The 6hσ level of BH⁵⁺ at R = 2 bohr

An electron in ℝ³ has H = −½Δ − 5/r_A − 1/r_B in atomic units, with A and B fixed 2 apart. In ξ = (r_A+r_B)/2 and η = (r_B−r_A)/2, 6hσ has axial angular momentum m = 0, no node in ξ and 5 nodes in η. We enclose the 6hσ eigenvalue E.

Bounds are rounded outwards (lower ones down, upper ones up). Gaps and percentages come from the printed numbers, unless stated otherwise.

At R = 0 the level is the 6h state of charge 6, at −1/2. The levels 1sσ, 2pσ, … differ only in η nodes and never cross. At large R the first 5 go to A's n = 1 to 4 and B's n = 1, so 6hσ ends at −1/2 on A (in a tie B's state is lower, as it feels the larger neighbour), with n = 5 and parabolic numbers n₁ = 0, n₂ = 4. The united-atom series −1/2 − (5/3861)R² estimates −0.50518, without proof.

With E = −(1/2)p², 2r_Ar_B(H−E) splits into
X = −∂(ξ²−1)∂ + p²(ξ²−1) − 12ξ on ξ > 1 and Y = −∂(1−η²)∂ + p²(1−η²) − 8η on |η| < 1.
Let α be X's lowest eigenvalue, and β Y's sixth. Both grow with p, and they cancel at the p of 6hσ. So any p and λ with α ≥ λ ≥ −β prove E ≥ −(1/2)p², and the reverse inequalities prove the reverse.

For a lower bound take p = 1.015 and λ = −30.5, and put ν = 12/2p = 1200/203 and x = 2.03(ξ−1). Expand in Laguerre functions, f = e^(−x/2) Σ cₖLₖ(x). X is the diagonal 4.06(k+1/2) − ν(ν−1) − 12, plus D†D with D = x d/dx + x/2 − 997/203. D†D is a sum of squares that link neighbouring k. Dropping the squares that reach k ≥ 4 can only lower X + 30.5. It leaves a diagonal tail ≥ 7.73 and this form, exact in the proof and rounded here:
−8.502c₀² − 4.442c₁² − 0.3825c₂² + 3.678c₃² + (4.911c₀ + c₁)² + (3.911c₁ + 2c₂)² + (2.911c₂ + 3c₃)².
Gaussian elimination, here and below on the exact form, gives the pivots 15.6 (c₀), 10.3 (c₁), 6.16 (c₂), 0.292 (c₃). Each negative one counts an eigenvalue under λ, and with no negative pivot, α ≥ −30.5.

On series Σ (2l+1)uₗPₗ(η) of Legendre polynomials, Y − 30.5 has the form Σ [(2l+1)(l²+l−38.5)uₗ² + 8(l+1)(uₗ−uₗ₊₁)² + 1.030225(l+1)(l+2)(uₗ−uₗ₊₂)²/(2l+3)]. Dropping the squares that reach l ≥ 9 leaves a tail ≥ 51.5 and this symmetric 9×9 band matrix:
l | diagonal | to l+1 | to l+2 | pivot
0 | −29.81 | −8 | −0.6868 | −29.8
1 | −84.26 | −16 | −1.236 | −82.1
2 | −120.0 | −24 | −1.766 | −117
3 | −126.0 | −32 | −2.289 | −121
4 | −89.92 | −40 | −2.810 | −81.6
5 | 0.1178 | −48 | −3.328 | 19.2
6 | 156.2 | −56 | −3.846 | 42.8
7 | 385.8 | −64 | – | 289
8 | 637.3 | – | – | 620
With 5 negative pivots, β ≥ 30.5 and E ≥ −(1/2)(1.015)² ≥ −0.516.

For an upper bound keep every square, but set the coefficients with k ≥ 4 or l ≥ 9 to zero, which can only raise α and β. At p = 0.99, λ = −31 and ν = 200/33, X + 31 gives
−9.690c₀² − 5.730c₁² − 1.770c₂² + 2.190c₃² + (5.061c₀ + c₁)² + (4.061c₁ + 2c₂)² + (3.061c₂ + 3c₃)² + (2.061c₃)²,
which is about −3.1 at (c₀, c₁, c₂, c₃) = (1, −3, 4, −2), so α < −31. Y − 31 gives Σ [(2l+1)(l²+l−39)uₗ² + 8(l+1)(uₗ−uₗ₊₁)² + 0.9801(l+1)(l+2)(uₗ−uₗ₊₂)²/(2l+3)]:
l | diagonal | to l+1 | to l+2 | pivot
0 | −30.35 | −8 | −0.6534 | −30.3
1 | −85.82 | −16 | −1.176 | −83.7
2 | −122.7 | −24 | −1.680 | −120
3 | −129.6 | −32 | −2.178 | −125
4 | −94.65 | −40 | −2.673 | −86.6
5 | −5.656 | −48 | −3.166 | 12.4
6 | 149.3 | −56 | −3.659 | −27.8
7 | 382.3 | −64 | – | 548
8 | 705.3 | – | – | 700
With 6 negative pivots, β < 31 and E < −0.490.

Keeping N Laguerre and L Legendre terms, and tuning p, gives these bounds on E. The spreads are the distances between the two bounds on α, and on β, at the true p.
N | L | α spread | β spread | lower | upper | gap/(−E) | time
0 | 0 | – | – | −1.06 | none | – | 7 ms
2 | 7 | 14 | 0.8 | −0.602 | −0.275 | 65% | 10 ms
3 | 7 | 5 | 0.8 | −0.545 | −0.440 | 21% | 10 ms
4 | 9 | 0.8 | 0.001 | −0.510 | −0.497 | 2.6% | 7 ms
5 | 9 | 0.02 | 0.001 | −0.50553 | −0.50516 | 0.073% | 7 ms
6 | 9 | 4×10⁻⁷ | 0.001 | −0.505419 | −0.505398 | 0.0042% | 7 ms
6 | 11 | 4×10⁻⁷ | 2×10⁻⁷ | −0.5053991293 | −0.5053991196 | 1.9×10⁻⁶% | 7 ms
The first row, with no squares, solves 2p + 6/p − 36/p² = −10. With long cuts but one whole group of squares omitted, the bound is −0.687 without 8(1−η) (36% too low), −0.682 without D†D (35% too low) and −0.5136 without p²(1−η²) (1.6% too low). The estimate −0.50518 was 0.043% too high.

Uncertified, the eigenfunctions of X and Y for 6hσ have ⟨ξ⟩ = 5.425, ⟨ξ²⟩ = 32.09, ⟨η⟩ = −0.068 and ⟨η²⟩ = 0.506. So ⟨1/r_A⟩ = (5.425 − 0.068)/(32.09 − 0.506) = 0.170, ⟨1/r_B⟩ = (5.425 + 0.068)/(32.09 − 0.506) = 0.174. Their unrounded values give ⟨−½Δ⟩ = 0.517 and, by the virial theorem, dE/dR = −0.0056.

Changing B's charge at R = 2, cuts that reach a gap of 0.01% before rounding give:
Z_B | p | N | L | E
0 | 0.83 | 6 | 9 | [−0.34725, −0.34722]
0.25 | 0.88 | 6 | 9 | [−0.38386, −0.38383]
0.5 | 0.92 | 6 | 9 | [−0.42242, −0.42238]
0.75 | 0.96 | 6 | 9 | [−0.46293, −0.46290]
1 | 1.0 | 6 | 9 | [−0.50542, −0.50539]
1.25 | 1.0 | 6 | 9 | [−0.54991, −0.54988]
1.5 | 1.1 | 6 | 9 | [−0.59641, −0.59638]